Fermions at fillings 2/7, 4/9 and 3/5 of the lowest Landau level, with V₁ = 1, V₃ = 0.3 and V₇ = 0.5

Spin-polarized fermions on the infinite plane are confined to the lowest Landau level, with ν particles per flux quantum. A pair with relative angular momentum m costs Vₘ, with V₁ = 1, V₃ = 0.3 and V₇ = 0.5, and all others zero. We bound e, the least energy per particle, in this projected model.

Bounds are rounded outwards: lower ones down, and upper ones (the trial states' energies) up. Gaps and percentages come from the printed numbers.

The guiding centres Rⱼ have a structure factor s = ⟨|Σⱼ exp(ik·Rⱼ)|²⟩/N ≥ 0, averaged over angles and without the mean density's peak. Write x = k² and [f] = ∫s f exp(−x/2) dx. A particle has on average aₘ = 2ν − 2(−1)ᵐ + [Lₘ] ≥ 0 partners of relative angular momentum m, with Laguerre's Lₘ(x). The statistics make aₘ = 0 for even m. Pairs of holes can't be negative in number either, so aₘ ≥ 8 − 4/ν for odd m. With U = L₁ + 0.3L₃ + 0.5L₇ = 9/5 − (27/5)x + (57/10)x² − (89/30)x³ + (35/48)x⁴ − (7/80)x⁵ + (7/1440)x⁶ − (1/10080)x⁷, e = ½ΣVₘaₘ = 1.8ν + 1.8 + [U]/2. Since s ≥ 0, any W ≤ U has [W] ≤ [U]. A certificate is a W whose moment the constraints bound from below. Interval arithmetic proves each inequality for all x > 0.

Those are the pair constraints. For three-fermion operators O, ⟨O†O + OO†⟩ ≥ 0 gives matrix conditions on the same unknowns. T2 is for a pair with odd m and a hole with angular momentum j about it, up to some m + j. Its diagonal is aₘ/4 + [ψ] ≥ 1, where ψ = 2(i!/(i + l)!) xˡ Lᵢ⁽ˡ⁾(x)² exp(−x/2), i = min(m, j) and l = |m − j|. T1 is for three particles, up to some total angular momentum, and starts with 3a₁ + a₃ ≥ 16 − 16/(3ν).

ν = 2/7. No short certificate was found that gains much.

ν = 4/9. Take W = U.

So [W] = −4 + 0.1a₁ + 0.5a₇ + 0.3(3a₁ + a₃ − 4), and e ≥ 2.6 − 2 = 0.6.

ν = 3/5. Use the same certificate.

So [W] = −212/75 + 0.1(a₁ − 4/3) + 0.5(a₇ − 4/3) + 0.3(3a₁ + a₃ − 64/9), and e ≥ 2.88 − 106/75 = 22/15.

Upper bounds come from Hartree–Fock states. Uniform occupation gives 2νΣVₘ, and each density wave adds its direct energy less its exchange. Laughlin's 1/p state has aₘ = 0 for m < p, so its energy is at most the largest that the constraints then allow. Three crystals that converged poorly are left out.

State | ν = 2/7 | ν = 4/9 | ν = 3/5
uniform occupation | 1.029 | 1.600 | 2.160
stripes | 0.572 (period 3.7) | 1.173 (period 3.5) | 1.864 (period 3.5)
triangular Wigner crystal | 0.634 | 1.087 | 1.810 (of holes)
triangular crystal of 3-particle bubbles | 0.950 | 1.423 | 2.050 (of holes)
Laughlin fluid | 1.515 (1/3 with quasiholes) | – | –
triangular crystal of 2-particle bubbles | – | 1.377 | 2.008 (of holes)
domains of Laughlin's 1/3 and 2/3 | – | 2.026 | 2.434
triangular crystal of 4-particle bubbles | – | – | 2.085 (of holes)

Optimized lower bounds follow, first from the pair constraints up to a given m, and last with one group of them left out.

Constraints | ν = 2/7 | ν = 4/9 | ν = 3/5 | Time
m ≤ 7 | 0 | 0.429 | 1.370 | 0.02 s
m ≤ 11 | 0 | 0.470 | 1.398 | 0.04 s
m ≤ 15 | 0 | 0.475 | 1.403 | 0.05 s
m ≤ 19 | 0 | 0.476 | 1.404 | 0.06 s
pairs and T1 to 15 | 0 | 0.679 | 1.466 | 0.1 s
pairs and T2 to 4 | 0 | 0.478 | 1.404 | 0.07 s
pairs and T2 to 10 | 0.079 | 0.700 | 1.513 | 0.4 s
pairs and T1 to 15 and T2 to 16 | 0.100 | 0.783 | 1.572 | 0.9 s
m ≤ 19 without aₘ ≥ 0 | −0.744 | 0.221 | 1.404 | –
m ≤ 19 without hole pairs | – | – | 1.167 | –

With gaps relative to the best trial energy:
At ν = 2/7, 0.100 ≤ e ≤ 0.572 (83%); T1 and T2 close 17% of the gap that pairs leave.
At ν = 4/9, 0.783 ≤ e ≤ 1.087 (28%); T1 and T2 close 50% of the gap that pairs leave.
At ν = 3/5, 1.572 ≤ e ≤ 1.810 (13%); T1 and T2 close 41% of the gap that pairs leave.

The first amplitudes at the relaxations' optima are uncertified, and 0 means under 0.0005. They're left out for ν = 2/7.

m | 1 | 3 | 5 | 7
ν = 4/9: aₘ with pair constraints | 0.25 | 2.36 | 4.31 | 0
with T1 and T2 | 0.45 | 2.99 | 1.91 | 0.45
in the best trial state | 0.83 | 2.31 | 2.05 | 1.29
ν = 3/5: aₘ with pair constraints | 1.33 | 2.70 | 4.23 | 1.33
with T1 and T2 | 1.44 | 3.27 | 2.49 | 1.44
in the best trial state | 1.72 | 2.67 | 2.74 | 2.19